Ground-state bootstrap of four capacitively coupled Josephson junctions

Superconducting islands 1, 2, 3 and 4 and the ground, 0, are joined by the junctions 1–0, 2–3 (area 0.5), 2–4 (area 0.75) and 3–0. A junction of the default area, 1, has capacitance C and Josephson energy 4, in units of e²/2C. A further capacitance 0.5C joins each of 1–2, 2–3 and 3–4. H = 4nᵀc⁻¹n + V, where c is the capacitance matrix in units of C, nⱼ = −i ∂/∂φⱼ counts Cooper pairs, with no cut-off, and
  V = −4 cos φ₁ − 4 cos φ₃ − 3 cos(φ₂ − φ₄) − 2 cos(φ₂ − φ₃).
Bound the ground energy E₀ on both sides.

Bounds, including derived ones, are rounded outwards (lower ones down, upper ones up). Gaps and growth factors come from the printed numbers.

Here c = [1.5, −0.5, 0, 0; −0.5, 2.25, −1, −0.75; 0, −1, 2.5, −0.5; 0, −0.75, −0.5, 1.25], so the charging energy is (98n₁² + 92n₁n₂ + 52n₁n₃ + 76n₁n₄ + 138n₂² + 156n₂n₃ + 228n₂n₄ + 98n₃² + 172n₃n₄ + 202n₄²)/31. The ground state is invariant under (φ₁, φ₂, φ₃, φ₄) → (−φ₁, −φ₂, −φ₃, −φ₄). For an angle θ, write i[H, θ] = 2κm with [θ, m] = i, and V′ = i[m, V]. The stationarity of m sin tθ is the recursion 2κt⟨m cos tθ m⟩ = ⟨V′ sin tθ⟩ − ½κt³⟨cos tθ⟩. For instance, at t = 1:
  θ = φ₁: κ = 98/31, m = (49n₁ + 23n₂ + 13n₃ + 19n₄)/49, V′ = (196 sin φ₁ + 52 sin φ₃ + 12 sin(φ₂ − φ₄) + 20 sin(φ₂ − φ₃))/49
    ⟨m cos θ m⟩ = (3038 − 2401⟨cos φ₁⟩ − 3038⟨cos 2φ₁⟩ − 806⟨cos(φ₁ + φ₃)⟩ + 806⟨cos(φ₁ − φ₃)⟩ − 186⟨cos(φ₁ + φ₂ − φ₄)⟩ − 310⟨cos(φ₁ + φ₂ − φ₃)⟩ + 310⟨cos(φ₁ − φ₂ + φ₃)⟩ + 186⟨cos(φ₁ − φ₂ + φ₄)⟩)/9604
  θ = φ₂ − φ₄: κ = 112/31, m = (n₁ + 3n₂ − n₃ − 11n₄)/14, V′ = (2 sin φ₁ − 2 sin φ₃ + 21 sin(φ₂ − φ₄) + 4 sin(φ₂ − φ₃))/7
    ⟨m cos θ m⟩ = (651 − 784⟨cos(φ₂ − φ₄)⟩ + 124⟨cos(φ₃ − φ₄)⟩ − 62⟨cos(φ₁ + φ₂ − φ₄)⟩ + 62⟨cos(φ₁ − φ₂ + φ₄)⟩ + 62⟨cos(φ₂ + φ₃ − φ₄)⟩ − 62⟨cos(φ₂ − φ₃ − φ₄)⟩ − 651⟨cos(2φ₂ − 2φ₄)⟩ − 124⟨cos(2φ₂ − φ₃ − φ₄)⟩)/3136

For a real periodic F, H is the local energy ε = (H exp F)/exp F plus a positive form in the operators ∂ⱼ − ∂ⱼF. Take
  F = 0.6 cos φ₁ + 0.6 cos φ₃ + 0.5 cos(φ₂ − φ₄) + 0.4 cos(φ₂ − φ₃)
  ∂₁F = −0.6 sin φ₁
  ∂₂F = −0.5 sin(φ₂ − φ₄) − 0.4 sin(φ₂ − φ₃)
  ∂₃F = −0.6 sin φ₃ + 0.4 sin(φ₂ − φ₃)
  ∂₄F = 0.5 sin(φ₂ − φ₄)
  ε = (−1392 − 1630 cos φ₁ − 120 cos φ₂ − 1630 cos φ₃ + 441 cos 2φ₁ + 234 cos(φ₁ + φ₃) − 234 cos(φ₁ − φ₃) − 925 cos(φ₂ − φ₄) − 750 cos(φ₂ − φ₃) + 441 cos 2φ₃ − 160 cos(φ₃ − φ₄) + 60 cos(φ₁ + φ₂ − φ₄) + 120 cos(φ₁ + φ₂ − φ₃) − 120 cos(φ₁ − φ₂ + φ₃) − 60 cos(φ₁ − φ₂ + φ₄) − 60 cos(φ₂ + φ₃ − φ₄) + 60 cos(φ₂ − φ₃ − φ₄) + 120 cos(φ₂ − 2φ₃) + 350 cos(2φ₂ − 2φ₄) + 160 cos(2φ₂ − φ₃ − φ₄) + 160 cos(2φ₂ − 2φ₃))/775
A sum of squares proves ε ≥ −6.9, so E₀ ≥ −6.9.

At level L, an operator O combines products of up to L of V's exponentials, and of up to L − 1 with one nⱼ. Every state has ⟨O†O⟩ ≥ 0, and the ground state is stationary and has ⟨O†[H, O]⟩ ≥ 0 too. The least and greatest ⟨H⟩ that they allow bound E₀, by exactly checked semidefinite duals. The gap is from the lower bound to the best trial energy, relative to the energy gained from V, −E₀ ≈ 5.20.

L | operators | lower, from ⟨O†O⟩ alone | lower | upper | gap | seconds
1 | 13 | −6.31 | −5.95 | none | 0.15 | 0.1
2 | 77 | −5.33 | −5.216 | −2.96 | 0.0040 | 32

Trial states give E₀ ≤ −3.74 (a product state) and E₀ ≤ −5.195 (all |nⱼ| ≤ 6). With constraints left out at level 2:

restriction | lower | distance from the best trial energy grows by
only multiples of one term's angle | −5.228 | ×1.6
no new operator uses φ₂ − φ₃ | −5.34 | ×6.9
no new operator uses φ₃ | −5.43 | ×11

The constraints bound other means too. The last two columns are uncertified.

mean of | certified at level 2, with ⟨H⟩ ≤ the trial energy | an optimum of ⟨O†O⟩ ≥ 0 at level 1 | product state
cos φ₁ | [0.651, 0.697] | 0.70 | 0.67
cos(φ₂ − φ₃) | [0.532, 0.620] | 0.63 | 0.26
cos(φ₂ − φ₄) | [0.539, 0.615] | 0.63 | 0.062
cos φ₃ | [0.651, 0.697] | 0.70 | 0.70

O = 0.3 sin φ₁ − 0.3 sin φ₃ + 0.2 sin(φ₂ − φ₄) − sin(φ₂ − φ₃) has zero mean, ⟨O[H, O]⟩ ≤ 1.469 and ⟨O²⟩ ≥ 0.429, so E₁ − E₀ ≤ 3.425 (diagonalization gives 2.556). Second-order perturbation theory gives −7.08, which is provably too low. The harmonic approximation min V + ½Σω, with min V ≈ −13 and ω ≈ 2.63, 4.17, 5.12, 5.66, gives −4.21, which is provably too high.